Extended Bose–Hubbard model on the Kekulé honeycomb lattice at fixed chemical potential: moment bootstrap

Each site of the infinite Kekulé honeycomb lattice (disjoint hexagons, joined by link bonds) holds any number of bosons, n = b†b. A site has 2 hexagon bonds and 1 link bond.
H = −Σ_hexagon (b_i†b_j + h.c.) − ¼ Σ_link (b_i†b_j + h.c.) + Σ_hexagon n_i n_j + ¼ Σ_link n_i n_j + (3/2) Σ n_i(n_i − 1) − 3 Σ n_i.
Bound e, the lowest energy per site over all particle numbers.

Bounds and proved ranges are rounded outwards (lower ends down, upper ends up). Gaps come from the rounded bounds.

For a first lower bound, dropping (b_i − b_j)†(b_i − b_j) ≥ 0 and n_i n_j ≥ 0 from every bond leaves (3/2)n(n − 1) − (21/4)n on each site. For n = 0, 1, 2, … this convex function starts 0, −21/4, −15/2, −27/4, −3, so e ≥ −15/2.

Trial states give the upper bounds −3.132 from a mean-field product with ⟨n⟩ = 1.15 and |⟨b⟩| = 1.00; −3.288 from a product of clusters of 4 sites.

The bootstrap works with the moments of a large periodic lattice's ground state, which stays a ground state when averaged over the space group, complex conjugation and the global phase. Let 1 be a neighbour of site 0 across a hexagon bond and 2 be a neighbour across a link bond, and average over the choices. Then
e = −3⟨n⟩ + (3/2)⟨b†²b²⟩ − 2⟨b₀†b₁⟩ − ¼⟨b₀†b₂⟩ + ⟨n₀n₁⟩ + (1/8)⟨n₀n₂⟩.
Minimizing this under constraints that the ground state obeys gives a lower bound. For any operators O, the matrix ⟨O†O′⟩ is positive (positivity), and ⟨[H, O]⟩ = 0 (stationarity). As no O can lower the energy, the matrix G(O, O′) = ½⟨O†[H, O′] + O′†[H, O]⟩ is positive too (stability). For example,
G(b, b) = 3⟨n⟩ − 3⟨b†²b²⟩ + 2⟨b₀†b₁⟩ + ¼⟨b₀†b₂⟩ − 2⟨n₀n₁⟩ − ¼⟨n₀n₂⟩
G(b†, b†) = −3 + (21/4)⟨n⟩ + 3⟨b†²b²⟩ − 2⟨b₀†b₁⟩ − ¼⟨b₀†b₂⟩ + 2⟨n₀n₁⟩ + ¼⟨n₀n₂⟩
G(n, n) = 2⟨b₀†b₁⟩ + ¼⟨b₀†b₂⟩
G(b², b²) = 3⟨b†²b²⟩ − 6⟨b†³b³⟩ + 4⟨b₀†²b₀b₁⟩ + ½⟨b₀†²b₀b₂⟩ − 4⟨b₀†²b₁†b₀²b₁⟩ − ½⟨b₀†²b₂†b₀²b₂⟩
G(b†b², b†b²) = −6⟨b†³b³⟩ − 3⟨b†⁴b⁴⟩ + 4⟨b₀†²b₀b₁⟩ + ½⟨b₀†²b₀b₂⟩ − 2⟨b₀†²b₁†b₀²b₁⟩ − ¼⟨b₀†²b₂†b₀²b₂⟩ + 2⟨b₀†³b₀²b₁⟩ + ¼⟨b₀†³b₀²b₂⟩ − 2⟨b₀†³b₁†b₀³b₁⟩ − ¼⟨b₀†³b₂†b₀³b₂⟩
G(b†², b†²) = −6 + 33⟨n⟩ + 33⟨b†²b²⟩ + 6⟨b†³b³⟩ − 8⟨b₀†b₁⟩ − ⟨b₀†b₂⟩ + 16⟨n₀n₁⟩ + 2⟨n₀n₂⟩ − 4⟨b₀†²b₀b₁⟩ − ½⟨b₀†²b₀b₂⟩ + 4⟨b₀†²b₁†b₀²b₁⟩ + ½⟨b₀†²b₂†b₀²b₂⟩
G(b, b†b²) = −3⟨b†³b³⟩ + 2⟨b₀†²b₀b₁⟩ + ¼⟨b₀†²b₀b₂⟩ − 2⟨b₀†²b₁†b₀²b₁⟩ − ¼⟨b₀†²b₂†b₀²b₂⟩

The first rung is positivity for the operators 1, b₀², b₀³, and b, b† and n on site 0 and its 3 neighbours. Later rungs add stationarity and stability, which grow with the moments in use, and these groups of operators with their adjoints (not counting any that the first rung has):
hops (6 operators): b_i†b_j, n_j on bonds at site 0
far (30 operators): b within three steps
two-step (18 operators): b_i†b_k for two-step paths that contain site 0
cubics (32 operators): b_i, n_i b_i, n_i b_j, b_i†b_j² on the hops' bonds
pairs (13 operators): b_i², b_i b_j there
quartics (19 operators): b_i†²b_i², b_i†²b_i b_j, n_i n_j there
integers: ⟨O†(n₀ − m)(n₀ − m − 1)O′⟩ is positive, for m = 0…3 and O of degree 2 or less
Each dual certificate is checked in interval arithmetic. Its residual is controlled by a priori bounds ⟨b†ᵏbᵏ⟩ ≤ 2.8, 4.9, 7.0, 8.1, … for k = 1, 2, …, which follow from G(bᵏ, bᵏ) ≥ 0.

Each row keeps the earlier constraints. Where there was a choice, the first column shows the gap that each candidate would leave, and the best was taken. Gaps to −3.288 are relative to the size of the best trial state's hopping energy, which is 2.34.
gap if added | added | moments | largest matrix | e ≥ | gap | seconds (other candidates excluded)
– | first rung | 11 | 5 | −4.340 | 45% | 0.02
– | stationarity and stability | 31 | 5 | −4.340 | 45% | 0.03
hops 16%, far 45%, two-step 25%, cubics 28%, pairs 45%, quartics 41%, integers 42% | hops | 102 | 11 | −3.668 | 16% | 0.06
far 16%, two-step 13%, cubics 14%, pairs 14%, quartics 13%, integers 16% | two-step | 137 | 29 | −3.586 | 13% | 0.1
far 12%, cubics 12%, pairs 11%, quartics 10%, integers 13% | quartics | 293 | 48 | −3.532 | 10% | 0.2
far 10%, cubics 9.7%, pairs 10%, integers 10% | cubics | 627 | 48 | −3.515 | 9.7% | 0.9
far 8.0%, pairs 9.7%, integers 9.7% | far | 1341 | 48 | −3.475 | 8.0% | 4
pairs 7.9%, integers 7.9% | pairs | 1341 | 48 | −3.474 | 7.9% | 4
– | integers | 1348 | 48 | −3.474 | 7.9% | 5
The last rung has 126 stationarity equations. Its gap is 11% without stability, 10% without hops, 9.7% without cubics, 9.6% without far, 9.3% without two-step, 9.1% without quartics, 8.2% without stationarity and still 7.9% without integers or without pairs.

Some optimal moments of the first and last rungs follow. They are uncertified, and quantities at an optimum use their unrounded values. Extremizing a moment on the last rung, with the energy held below the best trial state's, proves a range for it. A dash marks a first-rung moment that isn't in e, or a range that wasn't calculated.
moment | first rung | last rung | proved range
⟨n⟩ | 1.29 | 1.19 | 1.02 to 1.31
⟨b†²b²⟩ | 0.37 | 0.78 | 0.48 to 1.05
⟨b₀†b₁⟩ | 1.29 | 1.09 | 0.86 to 1.20
⟨b₀†b₂⟩ | 1.286 | 0.945 | –
⟨n₀n₁⟩ | 1.653 | 1.181 | –
⟨b†³b³⟩ | – | 0.254 | –
At the last optimum, G(b, b†b²)² ≤ G(b, b) G(b†b², b†b²) reads 0.109² ≤ 0.960 × 1.44. The density is strictly between 1 and 2, which excludes a Mott insulator of integer filling. In all, −3.474 ≤ e ≤ −3.288. Fitted to the last rung's moments, the operator A ≈ b₀ + 0.26n₀b₀ − 0.78 Σ_hexagon b_j − 0.17 Σ_link b_j + 0.15n₀ Σ_hexagon b_j − 0.033n₀ Σ_link b_j + 0.11 Σ_hexagon n_j b_j + 0.052 Σ_link n_j b_j has ⟨A†A⟩ = 0.012 before rounding, against 1.2 for its first term alone, so its square is a nearly tight constraint.

With stationarity, stability, hops, two-step and quartics added, at other chemical potentials:
coefficient of Σ n | e ≥ | trial state's e | ⟨n⟩
−3/2 | −1.97 | −1.75 | 0.64 to 1.06
−9/4 | −2.70 | −2.46 | 0.79 to 1.21
−15/4 | −4.49 | −4.22 | 1.09 to 1.50
−9/2 | −5.55 | −5.26 | 1.23 to 1.65